Spin conditions in density-matrix bounds: OsCl, (13e, 9o)

The bond length is set to 2.18 Å. H is the Coulomb Hamiltonian of 13 electrons in the 9 natural orbitals of a CASSCF/def2-SVP (core potential on Os) solution, averaged equally over ⁴A₁ and ⁶A₁, with 10 inner orbitals (6 a₁, 2 b₁, 2 b₂) kept full. This finite model is defined by its integrals in double precision, and its lower bounds say nothing about the continuum.

Orbitals (C2v labels; main atomic weights):
1 (b₁), 2 (b₂): Cl 3pπ
3 (a₁): Os 5dδ
4 (a₁): σ; Cl 3p 80%, Os 5d 13%
5 (a₁): σ on Os; Os 5d 53%, Os 6s 44%
6 (b₁), 7 (b₂): Os 5dπ
8 (a₂): Os 5dδ
9 (a₁): σ*; Os 6s 44%, Os 5d 31%, non-valence 10%

The determinant Φ with occupations |222221110⟩ and unpaired spins up lies at −549.1846 hartree. E is H's lowest quartet eigenvalue, in millihartree (mEh) from there, and −E will be called the correlation energy. How much does each way of imposing the spin tighten the lower bound, and can the bounds order the quartet and the sextet of this H?

Energy bounds are rounded outwards (lower ones down, upper ones up). The gaps and percentages that follow come from the printed numbers.

⟨H⟩ is linear in the one- and two-electron density matrices (the moments), so its minimum under conditions that every state obeys is a lower bound, here certified in interval arithmetic. The minimizing moments are called the optimum. With annihilators a, occupations n = a†a and their total N, ⟨B†B⟩ ≥ 0 for any linear combination B of monomials aa (D), a†a† (Q) or a†a (G). For aaa (T1) or a†aa (T2), the three-electron terms cancel in ⟨B†B + BB†⟩ ≥ 0. T2′ is ⟨B†B + CC†⟩ ≥ 0, where C is of type a†aa and B adds single annihilators to it.

Full CI (240 ⁴A₁ functions) gives a state Ψ with the leading weights |222221110⟩ 0.946, |222201112⟩ 0.017, |221221111⟩ 0.015, |222211111⟩ 0.0081, |222121111⟩ 0.0039, |222021112⟩ 0.0028 and occupations 1.997, 1.997, 1.983, 1.986, 1.956, 1.003, 1.003, 1.001, 0.074. Another quartet lies only about 4.4 mEh higher, so an optimum may resemble a mixture of states more than Ψ. Ψ proves E ≤ −15.495 and is numerically exact, so a lower bound's gap to that is its own slack. The lowest doublet (²B₁, led by |221222110⟩ 0.252, |222221200⟩ 0.225) is at most 29.9 and the lowest sextet (⁶A₁, led by |222211111⟩ 0.995, |222111112⟩ 0.0018) is at most −32.467.

With only ⟨X(N − 13)⟩ = 0, for X = 1 or a†a, every spin is admitted, so the sextet caps the bound at −32.467. ⟨X(S_z − 3/2)⟩ = 0 admits every S ≥ 3/2, so the sextet caps that bound at −32.467. ⟨S²⟩ = 15/4 on spin-averaged moments admits mixtures, such as 5/8 doublet and 3/8 sextet (5/8×3/4 + 3/8×35/4 = 15/4). Those trial states give 5/8×29.9 + 3/8×(−32.467) ≈ 6.5, which is above E, so this mixture does no harm. One can also fix ⟨S²⟩ together with any S_z of the quartet. In the top component, S_z = 3/2, which is Ψ's and has 8 ↑ and 5 ↓ electrons, ⟨S₋S₊⟩ = 15/4 − 3/2×5/2 = 0, so ⟨XS₊⟩ = 0 as well.

Lower bounds on E, with gaps over the correlation energy (– was not run):
imposed | moments | DQG | DQG+T1 | DQG+T1+T2′ | seconds | ⟨S²⟩ at DQG
no spin | 498 | −43.6 (181%) | −42.3 (173%) | −35.10 (127%) | 0.2/0.4/3.3 | 7.46
S², averaged | 498 | −36.9 (138%) | −33.67 (117%) | −22.05 (42%) | 0.1/0.4/3.1 | 3.75
S_z = 3/2 alone | 1,279 | −41.7 (169%) | −33.70 (117%) | – | 1.2/2.3 | 8.23
S², S_z = 1/2 | 1,279 | −36.1 (133%) | −32.34 (109%) | – | 1.3/2.1 | 3.75
S², S_z = 3/2, S₊ | 1,279 | −18.00 (16%) | −16.323 (5.3%) | −15.604 (0.70%) | 1.4/2.7/19 | 3.75

The top component closes 88% of the averaged DQG gap. In a true quartet, the projection theorem gives that component's n↑, n↓ = n/2 ± 2/5 ⟨s·S⟩ for an orbital with occupation n and spin s. At the DQG optima (uncertified):
orbital | n↑, n↓ in Ψ | top component | averaged n | averaged ⟨s·S⟩ | implied n↑, n↓
1 | 1.000, 0.997 | 1.000, 0.996 | 1.997 | 0.001 | 0.999, 0.998
2 | 1.000, 0.997 | 1.000, 0.996 | 1.997 | 0.001 | 0.999, 0.998
3 | 1.000, 0.983 | 0.998, 0.840 | 1.335 | 0.718 | 0.955, 0.380
4 | 0.992, 0.994 | 0.992, 0.994 | 1.985 | −0.011 | 0.988, 0.997
5 | 0.981, 0.976 | 0.978, 0.916 | 1.686 | 0.103 | 0.884, 0.802
6 | 0.991, 0.012 | 0.972, 0.080 | 1.224 | 0.986 | 1.006, 0.218
7 | 0.991, 0.012 | 0.972, 0.080 | 1.224 | 0.986 | 1.006, 0.218
8 | 0.996, 0.005 | 0.987, 0.068 | 1.228 | 0.805 | 0.936, 0.292
9 | 0.049, 0.025 | 0.101, 0.028 | 0.325 | 0.162 | 0.227, 0.098
No quartet has n₆↑ = 1.006 or n₇↑ = 1.006.

With S_z = 3/2 alone, the DQG optimum breaks ⟨XS₊⟩ = 0 for X = a†₉↓a₉↑.
term of XS₊ | Ψ | that optimum
a†₁↑a†₉↓a₉↑a₁↓ | 0.000 | 0.000
a†₂↑a†₉↓a₉↑a₂↓ | 0.000 | 0.000
a†₃↑a†₉↓a₉↑a₃↓ | 0.000 | 0.108
a†₄↑a†₉↓a₉↑a₄↓ | −0.002 | 0.000
a†₅↑a†₉↓a₉↑a₅↓ | 0.002 | 0.136
a†₆↑a†₉↓a₉↑a₆↓ | −0.001 | 0.163
a†₇↑a†₉↓a₉↑a₇↓ | −0.001 | 0.163
a†₈↑a†₉↓a₉↑a₈↓ | −0.003 | 0.123
n₉↓ − n₉↑n₉↓ | 0.004 | 0.167
sum | −0.001 (0 before rounding) | 0.860

Even in the top component, the DQG optimum violates T1, for example on orbitals 3 [Os 5dδ], 5 [σ on Os], 6 [Os 5dπ] and 9 [σ*]. Take B₁ = a₆↑a₅↓a₃↓ and B₂ = a₉↑a₆↓a₅↓ (braces are anticommutators).
rounded mean of | Ψ | DQG
{B₁†, B₁} = n₃↓n₅↓n₆↑ + (1−n₃↓)(1−n₅↓)(1−n₆↑) = 1 − n₃↓ − n₅↓ − n₆↑ + n₃↓n₅↓ + n₃↓n₆↑ + n₅↓n₆↑ | 0.960 | 0.818
{B₂†, B₂} = n₅↓n₆↓n₉↑ + (1−n₅↓)(1−n₆↓)(1−n₉↑) | 0.012 | 0.005
{B₁†, B₂} = −[n₅↓ + (1−n₅↓)]a†₃↓a†₆↑a₉↑a₆↓ = −a†₃↓a†₆↑a₉↑a₆↓ | −0.086 | −0.127
In the last column the cross term's size exceeds the Cauchy–Schwarz limit √(0.818×0.005) = 0.064. For B = B₁ + 5B₂, ⟨B†B + BB†⟩ = 0.818 + 25×0.005 − 10×0.127 = −0.327, against 0.400 in Ψ. Alone, this 2×2 block gives E ≥ −17.98, closing 0.8% of the gap.

There too, the DQG optimum violates T2, for example on orbitals 3 [Os 5dδ], 6 [Os 5dπ], 8 [Os 5dδ] and 9 [σ*]. Take B₁ = a†₆↑a₈↓a₆↓ and B₂ = a†₉↑a₈↓a₃↓.
rounded mean of | Ψ | DQG
{B₁†, B₁} = (1−n₆↑)n₆↓n₈↓ + n₆↑(1−n₆↓)(1−n₈↓) = n₆↑ − n₆↑n₆↓ − n₆↑n₈↓ + n₆↓n₈↓ | 0.984 | 0.882
{B₂†, B₂} = n₃↓n₈↓(1−n₉↑) + (1−n₃↓)(1−n₈↓)n₉↑ | 0.016 | −0.005
{B₁†, B₂} = −[n₈↓ + (1−n₈↓)]a†₆↓a†₉↑a₆↑a₃↓ = −a†₆↓a†₉↑a₆↑a₃↓ | −0.086 | −0.127
The last column's −0.005 for B₂ is already impossible, and the cross term makes it worse. For B = B₁ + 5B₂, ⟨B†B + BB†⟩ = 0.882 − 25×0.005 − 10×0.127 = −0.513, against 0.524 in Ψ. Alone, this 2×2 block gives E ≥ −17.82, closing 7.2% of the gap.

With averaged moments, the DQG optimum violates T1, for example on orbitals 6 [Os 5dπ] and 9 [σ*]. For B = a₉↑a₆↓a₆↑, {B†, B} = n₆↑n₆↓n₉↑ + (1−n₆↑)(1−n₆↓)(1−n₉↑) = 1 − n₆↑ − n₆↓ − n₉↑ + n₆↑n₆↓ + n₆↑n₉↑ + n₆↓n₉↑ has the mean 0.002 in the averaged Ψ, but −0.019 in that optimum.

The sextet is bounded with averaged moments and ⟨S²⟩ = 35/4. With the top component's bounds and the two trial energies, that encloses its height above the quartet.
conditions | sextet ≥ | at least | at most
DQG | −40.73 | −40.73 − (−15.495) = −25.235 | −32.467 − (−18.00) = −14.467
DQG+T1 | −36.70 | −36.70 − (−15.495) = −21.205 | −32.467 − (−16.323) = −16.144
DQG+T1+T2′ | −34.269 | −34.269 − (−15.495) = −18.774 | −32.467 − (−15.604) = −16.863
DQG proves that the sextet is the lower of the two in these orbitals, and the last rung pins the splitting to a width of 1.911, or 11% of the trial energies' difference.